O(3) quantum rotors on the tetragonal lattice

Each site of the infinite tetragonal lattice (square layers directly above one another) has a unit vector n with 3 components, whose squared angular momentum L² has levels l(l + 1). A site has 4 in-plane bonds and 2 interlayer bonds.
H = ½ Σ L_i² − 2 Σ_in-plane n_i·n_j − ½ Σ_interlayer n_i·n_j.
Bound the ground-state energy per site, e.

Bounds are rounded outwards (lower ones down, upper ones up). Gaps come from the printed bounds.

Write the coupling as −(9/2)n·γn, where the matrix γ has 2/9 on in-plane bonds and 1/18 on interlayer bonds. Then −1 ≤ γ ≤ 1, and dropping L² gives e ≥ −9/2. Next give each bond the share |γ_ij| of its ends' kinetic energy. Its ground state is rotation invariant, and there it is |γ_ij| times the pendulum L² − 9 cos θ, with cos θ = n_i·n_j, which is tridiagonal on the zonal harmonics C_l, since cos θ C_l = ((l + 1)C_(l+1) + l C_(l−1))/(2l + 1). Its off-diagonal entries are negative, so putting any positive numbers in place of the C_l bounds it by the least ratio of a row's value to its C_l. Successive ratios C_l/C_(l−1) = 0.587, 0.361, 0.238, 0.198, 1, 1, … give at least −5.283. The shares add up to ½ per site, so e ≥ −2.642.

Completing a square gives L_i² ≥ div F_i − F_i² for any tangent field F_i. For a matrix B = b(γ), let F_i be the part of (Bn)_i tangent to the sphere, and s = n_i·(Bn)_i. Then L_i² ≥ 2(B_ii − s) + s² − (Bn)_i², and s² − 2s ≥ −1. What is left of H is a quadratic form in unit vectors, which its extreme eigenvalue bounds, so
e ≥ tr b − 1/2 − ½ max(b² + 9γ),
with the trace taken per site and the maximum over −1 ≤ γ ≤ 1. Closed walks, with steps u = 2/9 and v = 1/18, give tr γ² = 4u² + 2v² = 11/54, tr γ⁴ = 36u⁴ + 48u²v² + 6v⁴ = 185/1944 and tr γ⁶ = 400u⁶ + 1080u⁴v² + 360u²v⁴ + 20v⁶ ≈ 0.0565, while tr γ = tr γ³ = tr γ⁵ = 0.
b = 2.43 − 1.85γ has tr b = 2.43 and b² + 9γ = 5.9049 + 0.009γ + 3.4225γ² ≤ 9.337, so e ≥ −2.739.
b = 2.98 − 1.77γ − 0.98γ² has tr b ≈ 2.78037 and b² + 9γ = 8.8804 − 1.5492γ − 2.7079γ² + 3.4692γ³ + 0.9604γ⁴ ≤ 9.057, so e ≥ −2.249.
b = 3 − 1.5γ − 0.82γ² − 0.56γ³ has tr b ≈ 2.83296 and b² + 9γ = 9 − 2.67γ² − 0.9γ³ + 2.3524γ⁴ + 0.9184γ⁵ + 0.3136γ⁶ ≤ 9.015, so e ≥ −2.175.
The spherical model's b = √(9 − 9γ) has tr b ≥ 2.9050 by Gauss quadrature, so e ≥ −2.095, which is the spin-wave energy less 1/2.

From above, independent rotors with |ψ|² = exp(κ cos θ) have ⟨cos θ⟩ = m(κ) = coth κ − 1/κ and energy ¼κm − (9/2)m². At κ = 5.4, m = 0.81486 and e ≤ −1.887. The bound from a Jastrow state, |ψ|² = exp(−0.46 × potential energy), is only −0.535.

The table collects the lower bounds, by the degree of b. Gaps to −1.887 are relative to the best trial state's |e|, 1.887.
method | e ≥ | gap | seconds
single bonds | −2.642 | 40% | –
degree 1 | −2.739 | 45% | 0.006
degree 2 | −2.249 | 19% | 0.008
degree 3 | −2.175 | 15% | 0.007
degree 5 | −2.117 | 12% | 0.02
degree 8 | −2.100 | 11% | 0.07
square root | −2.095 | 11% | 0.1
So −2.095 ≤ e ≤ −1.887. Second-order perturbation theory gives −(2 × 4 + 1/4)/6 ≈ −1.375, above a trial state. Spin waves give −9/2 + 2.905 ≈ −1.60, above a trial state.
The structure factor S(k) averages to n² = 1 over the zone. For k ≠ 0, reflection positivity caps each component's susceptibility at 1/ε, with ε = 9(1 − γ(k)), and its double commutator with H is 2/3. So S(k) ≤ ½√(6/ε), whose average is at most ½√6 × 0.384. The rest, at least 0.52, must sit at k = 0, which proves long-range order.

With the coupling scaled, and the better lower bound's gap relative to the size of the upper bound:
factor | e ≥ (bonds) | e ≥ (square root) | e ≤ | state | gap
1/8 | −0.0990 | −0.0337 | −0.0199 | Jastrow | 69%
1/4 | −0.342 | −0.173 | −0.068 | Jastrow | 154%
1/2 | −1.017 | −0.696 | −0.527 | product | 32%
2 | −6.260 | −5.392 | −5.140 | product | 4.9%
4 | −14.03 | −12.69 | −12.37 | product | 2.6%
16 | −63.81 | −60.88 | −60.37 | product | 0.84%